From D towards DQG, one inequality at a time: isofulminic acid (HONC) with N–O at 2.2 Å, (10e, 8o)

The model geometry is planar Cs, with these bond lengths in Å: N–O 1.31; C–N 1.17; O–H 0.94. Angles: O–N–C 180°, H–O–N 110°. From there N–O is set to 2.2 Å, the pieces moving rigidly. H is the Coulomb Hamiltonian of 10 electrons in the 8 natural orbitals of a ¹A′ CASSCF/cc-pVDZ solution, with 6 inner orbitals (6 a′) kept full. This finite model is defined by its integrals in double precision, and its lower bounds say nothing about the continuum.

Orbitals (Cs labels; main atomic weights):
1 (a″): O 2pπ
2 (a′): σ(N–O, C–N); N 2p 40%, C 2s 25%, N 2s 25%
3 (a′): in-plane π(C–N); N 2p 58%, C 2p 41%
4 (a″): π(C–N); N 2p 58%, C 2p 42%
5 (a′): σ(N–O); O 2p 46%, C 2p 24%
6 (a′): σ*(N–O); O 2p 51%, C 2p 18%, N 2p 15%
7 (a″): π*(C–N); C 2p 58%, N 2p 42%
8 (a′): in-plane π*(C–N); C 2p 58%, N 2p 42%

The determinant Φ with occupations |22222000⟩ lies at −167.4101 hartree. E is H's lowest singlet eigenvalue, in millihartree (mEh) from there, and −E will be called the correlation energy. Starting from the D lower bound, how much does each short violated inequality of type Q or G buy?

Energy bounds are rounded outwards (lower ones down, upper ones up). The gaps and percentages that follow come from the printed numbers.

⟨H⟩ is linear in the one- and two-electron density matrices (the moments), so its minimum under conditions that every state obeys is a lower bound, here certified in interval arithmetic. The minimizing moments are called the optimum. With annihilators a, occupations n = a†a and their total N, ⟨B†B⟩ ≥ 0 for any linear combination B of monomials aa (D), a†a† (Q) or a†a (G). The moments are spin-invariant, and obey the sum rules ⟨X(N − 10)⟩ = ⟨XS_z⟩ = 0 for X = 1 or a†a.

Full CI (606 ¹A′ functions) gives a state Ψ with the leading weights |22222000⟩ 0.627, |22220200⟩ 0.262, |21212110⟩ 0.013, |21122101⟩ 0.013, |22112011⟩ 0.012, |22202020⟩ 0.0099 and occupations 1.999, 1.941, 1.921, 1.921, 1.416, 0.629, 0.087, 0.086. Another singlet lies only about 29 mEh higher, so an optimum may resemble a mixture of states more than Ψ. Ψ proves E ≤ −286.5 and is numerically exact, so a lower bound's gap to that is its own slack. D gives E ≥ −6628.3, a gap of 2214% of the correlation energy, and DQG gives E ≥ −313.2 (9.3%, in 0.3 s). Each step below finds a few monomials that expose a violation in the last optimum, imposes the condition on all their combinations (a small block of its matrix), and minimizes again. Progress is given as a share of the way from D to DQG. Moments are uncertified, and those of the D optimum include the occupations 0.022, 0.158, 0.007, 4.965, 2.320, 2.516, 0.013, 0.000.

Step 1. The optimum violates G on orbitals 4 [π(C–N)] and 6 [σ*(N–O)]. For B = a†₄↑a₆↓, B†B = (1−n₄↑)n₆↓ = n₆↓ − n₄↑n₆↓ has the mean 0.018 in Ψ, but −5.014 in that optimum. Then E ≥ −6615.5, up by 12.8, and 0.2% of the way.

Step 2. The optimum violates G on orbitals 3 [in-plane π(C–N)] and 6 [σ*(N–O)]. For B = a†₃↑a₆↓, B†B = (1−n₃↑)n₆↓ = n₆↓ − n₃↑n₆↓ has the mean 0.018 in Ψ, but −3.701 in that optimum. Then E ≥ −6530.2, up by 85.3, and 1.6% of the way.

Step 3. The optimum violates G on orbitals 1 [O 2pπ] and 3 [in-plane π(C–N)]. For B = a†₁↑a₃↓, B†B = (1−n₁↑)n₃↓ = n₃↓ − n₁↑n₃↓ has the rounded mean 0.000 in Ψ, but −9.677 in that optimum. Then E ≥ −6522.3, up by 7.9, and 1.7% of the way.

Step 4. The optimum violates G on orbitals 1 [O 2pπ] and 4 [π(C–N)]. For B = a†₄↑a₁↓, B†B = n₁↓(1−n₄↑) = n₁↓ − n₁↓n₄↑ has the mean 0.039 in Ψ, but −9.445 in that optimum. Then E ≥ −6503.9, up by 18.4, and 2.0% of the way.

Step 5. The optimum violates Q on orbitals 5 [σ(N–O)] and 6 [σ*(N–O)]. Take B₁ = a†₅↑a†₅↓ and B₂ = a†₆↑a†₆↓.
rounded mean of | Ψ | after step 4
B₁†B₁ = (1−n₅↑)(1−n₅↓) = 1 − n₅↑ − n₅↓ + n₅↑n₅↓ | 0.280 | 0.431
B₂†B₂ = (1−n₆↑)(1−n₆↓) = 1 − n₆↑ − n₆↓ + n₆↑n₆↓ | 0.666 | −0.223
B₁†B₂ = a₅↓a₅↑a†₆↑a†₆↓ = a†₆↑a†₆↓a₅↓a₅↑ | −0.430 | −1.985
The last column's −0.223 for B₂ is already impossible, and the cross term makes it worse. For B = B₁ + B₂, ⟨B†B⟩ = 0.431 − 0.223 − 2×1.985 = −3.762, against 0.086 in Ψ. Then E ≥ −6199.2, up by 304.7, and 6.8% of the way.

Step 6. The optimum violates G on orbitals 1 [O 2pπ] and 2 [σ(N–O, C–N)]. For B = a†₁↑a₂↓, B†B = (1−n₁↑)n₂↓ = n₂↓ − n₁↑n₂↓ has the rounded mean 0.000 in Ψ, but −3.942 in that optimum. Then E ≥ −5936.1, up by 263.1, and 11% of the way.

Step 7. The optimum violates G on orbitals 2 [σ(N–O, C–N)], 3 [in-plane π(C–N)], 5 [σ(N–O)] and 6 [σ*(N–O)]. Take B₁ = a†₆↑a₃↓ and B₂ = a†₅↑a₂↓.
rounded mean of | Ψ | after step 6
B₁†B₁ = n₃↓(1−n₆↑) = n₃↓ − n₃↓n₆↑ | 0.665 | −0.256
B₂†B₂ = n₂↓(1−n₅↑) = n₂↓ − n₂↓n₅↑ | 0.284 | −0.261
B₁†B₂ = a†₃↓a₆↑a†₅↑a₂↓ = −a†₃↓a†₅↑a₆↑a₂↓ | 0.001 | −1.212
The last column's −0.261 for B₂ is already impossible, and the cross term makes it worse. For B = B₁ + B₂, ⟨B†B⟩ = −0.256 − 0.261 − 2×1.212 = −2.941, against 0.951 in Ψ. Then E ≥ −5897.8, up by 38.3, and 12% of the way.

Step 8. The optimum violates G on orbitals 3 [in-plane π(C–N)] and 5 [σ(N–O)]. For B = a†₅↑a₃↓, B†B = n₃↓(1−n₅↑) = n₃↓ − n₃↓n₅↑ has the mean 0.281 in Ψ, but −1.278 in that optimum. Then E ≥ −5784.6, up by 113.2, and 13% of the way.

Step 9. The optimum violates Q on orbital 1 [O 2pπ]. For B = a†₁↑a†₁↓, B†B = (1−n₁↑)(1−n₁↓) = 1 − n₁↑ − n₁↓ + n₁↑n₁↓ has the rounded mean 0.000 in Ψ, but −2.069 in that optimum. Then E ≥ −5696.2, up by 88.4, and 15% of the way.

Step 10. The optimum violates G on orbitals 2 [σ(N–O, C–N)], 5 [σ(N–O)] and 6 [σ*(N–O)]. Take B₁ = a†₂↑a₅↑ and B₂ = a†₆↑a₅↑.
rounded mean of | Ψ | after step 9
B₁†B₁ = (1−n₂↑)n₅↑ = n₅↑ − n₂↑n₅↑ | 0.027 | −0.100
B₂†B₂ = n₅↑(1−n₆↑) = n₅↑ − n₅↑n₆↑ | 0.683 | −0.574
B₁†B₂ = −n₅↑a†₆↑a₂↑ | −0.001 | −1.571
The last column's −0.574 for B₂ is already impossible, and the cross term makes it worse. For B = B₁ + B₂, ⟨B†B⟩ = −0.100 − 0.574 − 2×1.571 = −3.816, against 0.708 in Ψ. Then E ≥ −5625.4, up by 70.8, and 16% of the way.

Some later steps, taken in the same way:
step | type | the block's lowest eigenvalue | E ≥ | of the way | gap over −E
15 | G | −1.4 | −4351.1 | 36% | 1419%
20 | G | −0.84 | −3981.1 | 42% | 1290%
30 | G | −0.58 | −3671.7 | 47% | 1182%
40 | G | −0.55 | −3599.3 | 48% | 1156%

At step 10, withdrawing the block of step 1, 2, 3, 4, 5, 6, 7, 8, 9 or 10 would cost 213.2, under 0.1, 214.6, 110.0, 418.1, under 0.1, 136.6, 245.2, 158.3 or 70.8 mEh. After step 40, the whole matrices still have an eigenvalue of −1.1 in Q and −4.1 in G.